Choosing N-representability conditions beyond P, Q and G: 9 electrons in 8 orbitals of the radical C=C=N[SiH2]

The radical C₂H₄NSi (SMILES C=C=N[SiH2], with its heavy atoms numbered from the left). Its heavy atoms lie in the xy plane. Bond lengths in Å: C1–C2 1.30; C2–N 1.23; Si–H7 1.44. We keep 9 electrons in 8 atom-centred combinations of ROHF/cc-pVDZ orbitals of the doublet, and freeze the other 28. They are 1 = sp(Si→H7), 2 = s(H7), 3 = sp(N), 4 = pz(C2), 5 = pz(N), 6 = p(C1), 7 = p(C2), 8 = pz(Si).

H = Σ h_pq E_pq + ½ Σ (pq|rs)(E_pq E_rs − δ_qr E_ps), where E_pq = a_p†a_q + b_p†b_q, and a and b annihilate up and down electrons. Our bounds are for this finite model, defined by these rounded integrals, with h_pq = h_qp, (pq|rs) = (qp|rs) = (rs|pq) and all others zero. Repulsion integrals under 2 were replaced by their mean field. All energies are in millihartree.
h11 = −2334, h22 = −2216, h33 = −3355, h44 = −2636, h55 = −3271, h66 = −1975, h77 = −2679, h88 = −2107, h12 = −303, h13 = −75, h17 = −18, h23 = −10, h26 = 1, h27 = −8, h36 = 9, h37 = −158, h45 = −136, h48 = −7, h58 = −107, h67 = −109
(11|11) = 492, (11|22) = 407, (11|33) = 276, (11|44) = 171, (11|55) = 267, (11|66) = 123, (11|77) = 174, (11|88) = 364, (22|22) = 784, (22|33) = 217, (22|44) = 140, (22|55) = 204, (22|66) = 106, (22|77) = 142, (22|88) = 282, (33|33) = 747, (33|44) = 337, (33|55) = 638, (33|66) = 199, (33|77) = 344, (33|88) = 248, (44|44) = 621, (44|55) = 367, (44|66) = 334, (44|77) = 564, (44|88) = 173, (55|55) = 724, (55|66) = 209, (55|77) = 360, (55|88) = 255, (66|66) = 585, (66|77) = 343, (66|88) = 126, (77|77) = 638, (77|88) = 174, (88|88) = 359
(12|12) = 14, (13|13) = 4, (18|18) = 50, (23|23) = 2, (28|28) = 3, (34|34) = 2, (35|35) = 54, (36|36) = 2, (37|37) = 4, (45|45) = 8, (46|46) = 2, (47|47) = 32, (57|57) = 3, (58|58) = 4, (67|67) = 7
(11|12) = 24, (11|13) = −8, (11|16) = 2, (11|23) = −2, (11|36) = −2, (11|37) = 3, (11|45) = −2, (11|67) = −4, (22|12) = 17, (22|13) = −10, (22|16) = 2, (22|17) = −2, (22|23) = 8, (22|26) = −4, (22|36) = −2, (22|37) = 2, (22|58) = −2, (22|67) = −3, (33|12) = −9, (33|13) = −3, (33|23) = 18, (33|27) = 2, (33|36) = 12, (33|37) = −2, (33|45) = −18, (33|48) = 4, (33|58) = 2, (33|67) = −14, (44|12) = −7, (44|13) = 3, (44|23) = 2, (44|27) = 4, (44|36) = 4, (44|37) = −7, (44|45) = −9, (44|48) = 7, (44|67) = −11, (55|12) = −11, (55|23) = 13, (55|27) = 2, (55|36) = 11, (55|45) = −17, (55|48) = 5, (55|58) = 2, (55|67) = −16, (66|12) = −4, (66|13) = 2, (66|27) = 2, (66|36) = 11, (66|37) = −11, (66|45) = −13, (66|48) = 2, (66|67) = −6, (77|12) = −7, (77|13) = 4, (77|17) = −2, (77|23) = 2, (77|27) = 5, (77|36) = 3, (77|37) = −10, (77|45) = −11, (77|48) = 6, (77|67) = −10, (88|12) = 3, (88|13) = −4, (88|16) = 2, (88|23) = −2, (88|37) = 2, (88|58) = 2, (88|67) = −3
(12|13) = −2, (13|58) = 2, (15|18) = −2, (15|35) = −2, (18|28) = 3, (18|35) = 6, (18|38) = −3, (18|57) = 2, (25|35) = 2, (34|35) = −4, (35|47) = 3, (35|57) = 4, (36|67) = −2, (37|45) = 3

How cheaply can we bound the energy E of the lowest doublet to within 0.5? The variational 2-RDM (two-electron reduced density matrix) lower bound, or bootstrap, is a semidefinite program. Its unknowns are the one- and two-body moments (expectation values), and it minimizes ⟨H⟩ under conditions that the true state meets. The moments that it finds, the minimizer, need not be those of any state. They can be taken real, and averaged over spin rotations and the changes of orbitals' signs that leave H unchanged. For an open shell, averaging over rotations makes the program smaller but the bound weaker. We start with the sum rules ⟨N⟩ = 9, ⟨E_pq N⟩ = 9⟨E_pq⟩ and ⟨S²⟩ = ¾, and with ⟨O†O⟩ ≥ 0 for every O that removes two electrons (the P condition), adds two (Q) or moves one (G). At each step we try further conditions, going on to larger ones, up to a limit, if none gains much. We shortlist them by their results, and from that list keep the cheapest that meets the target, or else the cheapest that gains at least nine tenths as much as the best.

For orbital 1, say, α1 = a1†a1, β1 = b1†b1, α1′ = 1 − α1, n1 = E11, m1 = 2 − n1, q1 = n1 − 1, S1 is its spin, and s1 projects on single occupation. A configuration lists the number of electrons in each orbital. The upper bound comes from a trial state, here the lowest doublet eigenvector, at −14740.90. Its main configurations, with their weights rounded down, are 11211111 16.0%, 11211201 7.5%, 11202111 7.4%, 02211111 6.7%, 20211111 4.6%, 02202111 3.2%. Numbers are computed in floating point unless they are called proved. Proved bounds are rounded outwards. Unproved energies and gains can be off by 1 in their last digit, as we round them so that they add up. Working uses the printed numbers, an expectation value given without working uses the unrounded moments, and a 0 may be a small number rounded.

Step 1. P, Q and G give −14753.69, which leaves a gap of 12.79. We show a few of the moments, rounded, in units of 10⁻³. We mostly pick ones that differ a lot from the trial state's, or that a test below depends on.
moment | meaning | trial state | minimizer
q4q7 | excess electrons in pz(C2) times excess electrons in p(C2) | −29 | −41
q5q8 | excess electrons in pz(N) times excess electrons in pz(Si) | −50 | −56
S4·S7 | spin correlation of pz(C2) and p(C2) | 12 | 31
S4·S8 | spin correlation of pz(C2) and pz(Si) | 62 | 81
S5·S8 | spin correlation of pz(N) and pz(Si) | −74 | −118
E13 | an electron from sp(N) to sp(Si→H7) | 167 | 176
E85 | an electron from pz(N) to pz(Si) | 307 | 343
Against the trial state, the minimizer changes the terms of H that move no electrons by −14.6. Among the others, it saves most on moving an electron from pz(N) to pz(Si) (−7.4).

Erdahl's T1 condition is ⟨O†O + OO†⟩ ≥ 0 for any sum O of products of three annihilators. The three-body terms cancel. T2 is like T1, but for products of a creator followed by two annihilators. The negative eigenvalues of the whole T1 matrix, over spin orbitals, add up to −430 in those units, with most weight on products of the orbitals 458 (6%), 467 (5%), 567 (5%) and 367 (3%). Those of T2 add up to −2029, led by 6†37 (2%), 4†45 (2%), 5†45 (1%) and 5†67 (1%).

To find the numbered tests, we scan thousands of simple inequalities at the minimizer, and pick a few that it breaks, favouring short ones with a large estimated gain.

(1) This tests the amplitude for moving an electron from sp(N) to p(C2) with the T1 operators u = b4a6a7, v = a3b4a6 and w = a4a6b7, writing (u,v) for ⟨u†v + vu†⟩.
(u,u) = ⟨β4α6α7 + β4′α6′α7′⟩ = ⟨¼ + ¼ q4q6 + ¼ q4q7 + ¼ q6q7 − ⅓ S4·S6 − ⅓ S4·S7 + ⅓ S6·S7⟩ = 250 + ¼(−65) + ¼(−41) + ¼(−286) − ⅓(−20) − ⅓(31) + ⅓(−377) ≈ 22.7
(v,v) = ⟨α3β4α6 + α3′β4′α6′⟩ = ⟨¼ + ¼ q4 + ¼ q6 − ¼ m3q4 − ¼ m3q6 + ¼ q4q6 − ⅓ S3·S4 + ⅓ S3·S6 − ⅓ S4·S6⟩ = 250 + ¼(−239) + ¼(257) − ¼(−110) − ¼(114) + ¼(−65) − ⅓(−9) + ⅓(−72) − ⅓(−20) ≈ 223
(w,w) = ⟨α4α6β7 + α4′α6′β7′⟩ = ⟨¼ + ¼ q4q6 + ¼ q4q7 + ¼ q6q7 + ⅓ S4·S6 − ⅓ S4·S7 − ⅓ S6·S7⟩ = 250 + ¼(−65) + ¼(−41) + ¼(−286) + ⅓(−20) − ⅓(31) − ⅓(−377) ≈ 261
(u,v) = ⟨−a7†a3 + a7†a3β4 + a7†a3α6⟩ = ⟨⅓ E73q4 + ⅙ E73q6 + ⅙ E43E74 − ⅙ E63E76⟩ = ⅓(−159) + ⅙(246) + ⅙(−149) − ⅙(−670) ≈ 75
(u,w) = ⟨−a4†b7†b4a7⟩ = ⟨⅔ S4·S7⟩ = ⅔(31) ≈ 20.7
(v,w) = ⟨−a4†b7†b4a3⟩ = ⟨−⅙ E73 − ⅙ E73q4 − ⅓ E43E74⟩ = −⅙(452) − ⅙(−159) − ⅓(−149) ≈ 0.8
For O = 15u − 5v − w, (O,O) = 225(22.7) + 25(223) + 261 − 150(75) − 30(20.7) + 10(0.8) = −919.5, which is impossible. The trial state gives 452. Mixing in 919.5/1371.5 ≈ 67% of the trial state would repair it, so alone it can close at most that much of the gap.

(2) An odd number of electrons in pz(C2), pz(N) and pz(Si) leaves a net spin. With Y = q4 + q5 + q8 and T = S4 + S5 + S8, Y + 2Tz is odd, so its square is at least 1, and averaging over rotations gives 3Y² + 4T² ≥ 3.
⟨Y²⟩ = ⟨3 − s4 − s5 − s8 + 2 q4q5 + 2 q4q8 + 2 q5q8⟩ = 3000 − 612 − 583 − 903 + 2(−356) + 2(−29) + 2(−56) = 20
⟨T²⟩ = ⟨¾ s4 + ¾ s5 + ¾ s8 + 2 S4·S5 + 2 S4·S8 + 2 S5·S8⟩ = ¾(612) + ¾(583) + ¾(903) + 2(−393) + 2(81) + 2(−118) = 713.5
⟨3Y² + 4T² − 3⟩ = 3(20) + 4(713.5) − 3000 = −86, which is impossible. The trial state gives 9.2.

Braces limit O to some orbitals. Three sets in braces give the orbitals for each of O's three factors. Doublet or quartet limits O to that spin. We can ask that a few orbitals have a positive reduced density matrix, with only the electron numbers and spins that the other orbitals can complete. Its higher moments are new unknowns, shared with any other condition on those orbitals. Three-positivity is ⟨O†O⟩ ≥ 0 for every O with terms of degree one and three, with the three-body moments as new unknowns.
A condition's cost is its number of Lagrange multipliers: one for an equation or inequality, and r(r + 1)/2 for each spin block with r rows, which makes 6304 for P, Q and G. Its least eigenvalue is that of its matrix at the current minimizer, in the moments' units, with a row for each distinct product of operators. Its gain is the rise in the bound when we add it and solve again. A density matrix has a row for each allowed state. Higher moments are chosen to make the least eigenvalue as large as possible, even where kept conditions share them.
To search for good orbitals for a type of condition, we estimate the gains of many choices, solve with up to three of the most promising, and list the best. Other candidates may just take the orbitals of a numbered test. In all we solve with 12 conditions, and list 8.
condition | cost | least eigenvalue | gain
(2) alone | 1 | – | 0.19
(1) alone | 1 | – | 0.32
density matrix of {4,5,8} | 105 | −0.99 | 1.63
T1 on {3,4,6,7} | 220 | −6.5 | 1.46
T2 on {4,5,8}†{4,8}{4,5,8} | 345 | −11 | 1.28
three-positivity on {3,6,7} | 1094 | −9.6 | 1.71
quartet T2 on {4,5,6,7,8} | 1275 | −9.7 | 1.40
T1 on {3,4,5}{5,6,7}{3,4,6,7,8} | 1602 | −9.3 | 3.00
We keep T1 on {3,4,5}{5,6,7}{3,4,6,7,8}, and the gap falls to 9.79.

Step 2. The unit is now 10⁻⁴.
moment | meaning | trial state | minimizer
s2 | s(H7) singly occupied | 5828 | 5902
S5·S8 | spin correlation of pz(N) and pz(Si) | −742 | −1062
S6·S8 | spin correlation of p(C1) and pz(Si) | −29 | 155
E85 | an electron from pz(N) to pz(Si) | 3067 | 3376
E21m1 | an electron from sp(Si→H7) to s(H7), times holes in sp(Si→H7) | 5185 | 5155

The negative eigenvalues of T1 add up to −3519, led by 128 (4%), 125 (3%), 678 (3%) and 124 (3%). Those of T2 add up to −17769, led by 4†45 (1%), 6†37 (1%), 3†12 (1%) and 8†12 (1%).

(3) This tests the amplitude for moving an electron from sp(Si→H7) to s(H7) with the T1 operators u = a1a2b2, v = a1b1a2 and w = a1a8b8.
(u,u) = ⟨α1α2β2 + α1′α2′β2′⟩ = ⟨½ − ½ s2 + ½ q1q2⟩ = 5000 − ½(5902) + ½(−3945) = 76.5
(v,v) = ⟨α1β1α2 + α1′β1′α2′⟩ = ⟨½ − ½ s1 + ½ q1q2⟩ = 5000 − ½(5873) + ½(−3945) = 91
(w,w) = ⟨α1α8β8 + α1′α8′β8′⟩ = ⟨½ − ½ s8 + ½ q1q8⟩ = 5000 − ½(9001) + ½(−148) = 425.5
(u,v) = ⟨b2†b1 − b2†b1α1 − b2†b1α2⟩ = ⟨−½ E21n2 + ½ E21m1⟩ = −½(5325) + ½(5155) = −85
(u,w) = ⟨a8†b8†b2a2⟩ = ⟨½ E82²⟩ = ½(−134) = −67
(v,w) = ⟨−a8†b8†b1a2⟩ = ⟨−½ E81E82⟩ = −½(−9) = 4.5
For O = 7u + 6v + w, (O,O) = 49(76.5) + 36(91) + 425.5 + 84(−85) + 14(−67) + 12(4.5) = −574, which is impossible. The trial state gives 463.

A triangle inequality says that the probabilities of an occupation pattern on three spin orbitals and of its opposite have a nonnegative sum.
We solve with 16 conditions, and list 11.
condition | cost | least eigenvalue | gain
T1 on {1}{2,8}{1,2,8} | 22 | −6.7 | 0.09
T1 on {1,2,8} | 37 | −10 | 0.13
quartet T2 on {4,5,8} | 45 | −43 | 0.57
T1 on {1,2,3,8} | 220 | −25 | 0.83
three-positivity on {3,6,7} | 1094 | −57 | 0.89
all triangle inequalities | 1120 | −9.4 | 0.04
T2 on {3,6,7}†{6,7}{1,2,3,6,7} | 1407 | −79 | 0.83
T1 on {1,5,8}{2,3,5,8}{1,2,5,7,8} | 1730 | −38 | 1.28
density matrices of {1,2,3,8} and {1,3,6,7} | 1888 | −1.7 | 3.96
T1 on {1,2,3,4,5,8} | 2695 | −72 | 2.03
quartet T2 on {3,4,5,6,7,8} | 4095 | −55 | 1.36
We keep the density matrices of {1,2,3,8} and {1,3,6,7}, and the gap falls to 5.83.

Step 3.
moment | meaning | trial state | minimizer
S4·S8 | spin correlation of pz(C2) and pz(Si) | 624 | 830
S5·S8 | spin correlation of pz(N) and pz(Si) | −742 | −1064
S6·S8 | spin correlation of p(C1) and pz(Si) | −29 | 90
E85 | an electron from pz(N) to pz(Si) | 3067 | 3340
E84n8 | an electron from pz(C2) to pz(Si), times electrons in pz(Si) | 893 | 772

The negative eigenvalues of T1 add up to −1994, led by 458 (5%), 678 (4%), 145 (4%) and 245 (4%). Those of T2 add up to −9840, led by 4†45 (3%), 5†45 (2%), 8†45 (2%) and 5†58 (2%).

(4) This tests the amplitude for moving an electron from pz(C2) to pz(Si) with the T1 operators u = a4a5b8, v = a5a8b8 and w = b4a5a8.
(u,u) = ⟨α4α5β8 + α4′α5′β8′⟩ = ⟨¼ + ¼ q4q5 + ¼ q4q8 + ¼ q5q8 + ⅓ S4·S5 − ⅓ S4·S8 − ⅓ S5·S8⟩ = 156
(v,v) = ⟨α5α8β8 + α5′α8′β8′⟩ = ⟨½ − ½ s8 + ½ q5q8⟩ = 190
(w,w) = ⟨β4α5α8 + β4′α5′α8′⟩ = ⟨¼ + ¼ q4q5 + ¼ q4q8 + ¼ q5q8 − ⅓ S4·S5 − ⅓ S4·S8 + ⅓ S5·S8⟩ = 2094
(u,v) = ⟨a8†a4 − a8†a4α5 − a8†a4β8⟩ = ⟨⅓ E84 − ½ E84n8 − ⅙ E84q5 + ⅙ E54E85⟩ = 203
(u,w) = ⟨−a4†b8†b4a8⟩ = ⟨⅔ S4·S8⟩ = 554
(v,w) = ⟨−b8†b4 + b8†b4α5 + b8†b4α8⟩ = ⟨−⅙ E84 + ½ E84n8 + ⅓ E84q5 + ⅙ E54E85⟩ = 538
For O = 13u − 9v − w, (O,O) = 169(156) + 81(190) + 2094 − 234(203) − 26(554) + 18(538) = −8374, which is impossible. The trial state gives 3365.

T2′ extends T2 by letting each of its two squares add its own single annihilators, on any of the same orbitals, to O.
We solve with 15 conditions, and list 9.
condition | cost | least eigenvalue | gain
(4) with any coefficients | 6 | −33 | 0.23
T1 on {4,5,8} | 37 | −60 | 0.44
T1 on {3,4,5,7,8} | 875 | −64 | 0.51
density matrix of {4,5,7,8} | 944 | −1.8 | 1.69
three-positivity on {4,5,8} | 1094 | −48 | 0.77
all triangle inequalities | 1120 | 0.25 | 0.00
quartet T2 on {3,4,5,6,7,8}†{5,8}{3,4,6,7,8} | 1485 | −48 | 0.64
T1 on {1,3,4,5,6,7,8} | 6958 | −71 | 1.33
T2′ on {3,4,5,6,7,8}†{4,5,8}{3,5,6,8} | 10263 | −114 | 1.66
We keep the density matrix of {4,5,7,8}, and the gap falls to 4.14.

Step 4.
moment | meaning | trial state | minimizer
S4·S6 | spin correlation of pz(C2) and p(C1) | −90 | −170
S6·S8 | spin correlation of p(C1) and pz(Si) | −29 | −205
S7·S8 | spin correlation of p(C2) and pz(Si) | 37 | 213
E73 | an electron from sp(N) to p(C2) | 4489 | 4527
E85 | an electron from pz(N) to pz(Si) | 3067 | 3206
Against the trial state, the minimizer changes the terms of H that move no electrons by −5.2. Among the others, it saves most on moving an electron from pz(N) to pz(Si) (−2.9), then an electron from sp(N) to p(C2) (−1.3), then an electron from sp(N) to sp(Si→H7) (−1.0).

The negative eigenvalues of T1 add up to −2234, led by 678 (5%), 145 (4%), 128 (4%) and 125 (4%). Those of T2 add up to −10349, led by 8†12 (1%), 4†25 (1%), 8†67 (1%) and 5†15 (1%).

We solve with 11 conditions, and list 8.
condition | cost | least eigenvalue | gain
density matrices of {1,2,4}, {1,2,5}, {1,2,6} and {6,7,8} | 420 | −3.7 | 0.11
quartet T2 on {1,2,3,5,6,7}†{3,5,6,7}{4,5,6,7} | 1830 | −8.7 | 0.04
three-positivity on {3,4,6,7} | 5732 | −22 | 0.58
T2′ on {3,4,5,6,7,8}†{4,5,8}{3,5,6,8} | 10263 | −26 | 0.22
T1 on {1,2,5,7,8}{2,4,5,7,8}{1,3,4,5,6,7,8} | 10866 | −62 | 0.43
all of T1 | 15792 | −81 | 1.28
three-positivity on {3,4,5,6,7} | 21330 | −39 | 1.32
T2′ on {1,2,3,4,5,6,7,8}†{1,4,5,8}{2,4,5,8} | 23340 | −92 | 0.49
The last addition has cut the gain of T2′ on {3,4,5,6,7,8}†{4,5,8}{3,5,6,8} from 1.66 to 0.22. We keep all of T1, and the gap falls to 2.86.

Step 5.
moment | meaning | trial state | minimizer
S2·S4 | spin correlation of s(H7) and pz(C2) | −25 | 12
S6·S8 | spin correlation of p(C1) and pz(Si) | −29 | −122
S7·S8 | spin correlation of p(C2) and pz(Si) | 37 | 141
E73 | an electron from sp(N) to p(C2) | 4489 | 4514
E85 | an electron from pz(N) to pz(Si) | 3067 | 3162

The negative eigenvalues of T2 add up to −1466, led by 7†67 (3%), 6†67 (3%), 6†37 (3%) and 7†37 (2%).

condition | cost | least eigenvalue | gain
quartet T2 on {1,2,3,4,5,6,7,8}†{3,5,6,7,8}{4,5,6,7,8} | 7260 | −4.9 | 0.06
three-positivity on {3,4,5,6,7} | 21330 | −32 | 0.90
T2 on {3,4,5,6,7,8}†{3,5,6,7,8}{3,4,5,6,7,8} | 26250 | −37 | 0.33
T2′ on {1,3,4,5,6,7} | 30201 | −38 | 0.94
T2 on {1,3,4,5,6,7,8}†{3,4,6,7,8}{1,3,4,5,6,7} | 57456 | −47 | 0.66
We keep three-positivity on {3,4,5,6,7}, and the gap falls to 1.96.

Step 6.
moment | meaning | trial state | minimizer
S2·S4 | spin correlation of s(H7) and pz(C2) | −25 | 7
S6·S8 | spin correlation of p(C1) and pz(Si) | −29 | −71
S7·S8 | spin correlation of p(C2) and pz(Si) | 37 | 98
E13 | an electron from sp(N) to sp(Si→H7) | 1668 | 1726
E85 | an electron from pz(N) to pz(Si) | 3067 | 3123

The negative eigenvalues of T2 add up to −794, led by 6†68 (2%), 4†45 (2%), 8†45 (2%) and 7†78 (2%).

condition | cost | least eigenvalue | gain
all triangle inequalities | 1120 | 2.7 | 0.00
quartet T2 | 25200 | −5.9 | 0.08
T2′ on {1,3,4,5,6,7} | 30201 | −13 | 0.20
We keep T2′ on {1,3,4,5,6,7}, and the gap falls to 1.76.

Step 7.
moment | meaning | trial state | minimizer
S1·S4 | spin correlation of sp(Si→H7) and pz(C2) | 34 | 3
S2·S4 | spin correlation of s(H7) and pz(C2) | −25 | 2
S7·S8 | spin correlation of p(C2) and pz(Si) | 37 | 112
E13 | an electron from sp(N) to sp(Si→H7) | 1668 | 1717
E85 | an electron from pz(N) to pz(Si) | 3067 | 3121
Against the trial state, the minimizer changes the terms of H that move no electrons by −2.12. Among the others, it saves most on moving an electron from pz(N) to pz(Si) (−1.14), then an electron from sp(N) to sp(Si→H7) (−0.87), then an electron from sp(N) to s(H7) (−0.37).

The negative eigenvalues of T2 add up to −690, led by 4†45 (3%), 6†68 (3%), 7†78 (3%) and 8†45 (3%).

condition | cost | least eigenvalue | gain
three-positivity on {1,2,3,5,8} | 21330 | −9.4 | 0.37
quartet T2 | 25200 | −7.5 | 0.03
We keep three-positivity on {1,2,3,5,8}, and the gap falls to 1.39.

In one more step we solve with 4 conditions, but the one that we would keep narrows the gap by only 7%. We stop without it.

These seven additions cost 93087, and fall short of the target. Leaving out each addition in turn would lose 0.00, 0.04, 0.66, 0.29, 0.17, 0.18 and 0.37. For comparison, P, Q and G would leave 5.07 with all of T1 at a cost of 15792, or 0.39 with all of T2′ at a cost of 164856.

For the member of the multiplet with Sz = S, which S₊ annihilates, instead of the average over rotations, P, Q and G alone would cost 18200 and leave an energy gap of 7.51.

For the conditions that we kept, the Lagrange multipliers write H as a constant plus terms with nonnegative expectation values (a sum-of-squares certificate, too long to print). Rounding them and the trial state, checking in exact arithmetic and rounding the result outwards proves −14742.29 ≤ E ≤ −14740.89.
Evaluating the certificate in the trial state shows where the remaining gap is, rounded so as to add up: 0.01 in P, 0.03 in Q, 0.36 in G, 0.02 in the density matrices of {1,2,3,8} and {1,3,6,7}, 0.14 in the density matrix of {4,5,7,8}, 0.22 in all of T1, 0.24 in three-positivity on {3,4,5,6,7}, 0.12 in T2′ on {1,3,4,5,6,7} and 0.25 in three-positivity on {1,2,3,5,8}. The other condition has under 0.01.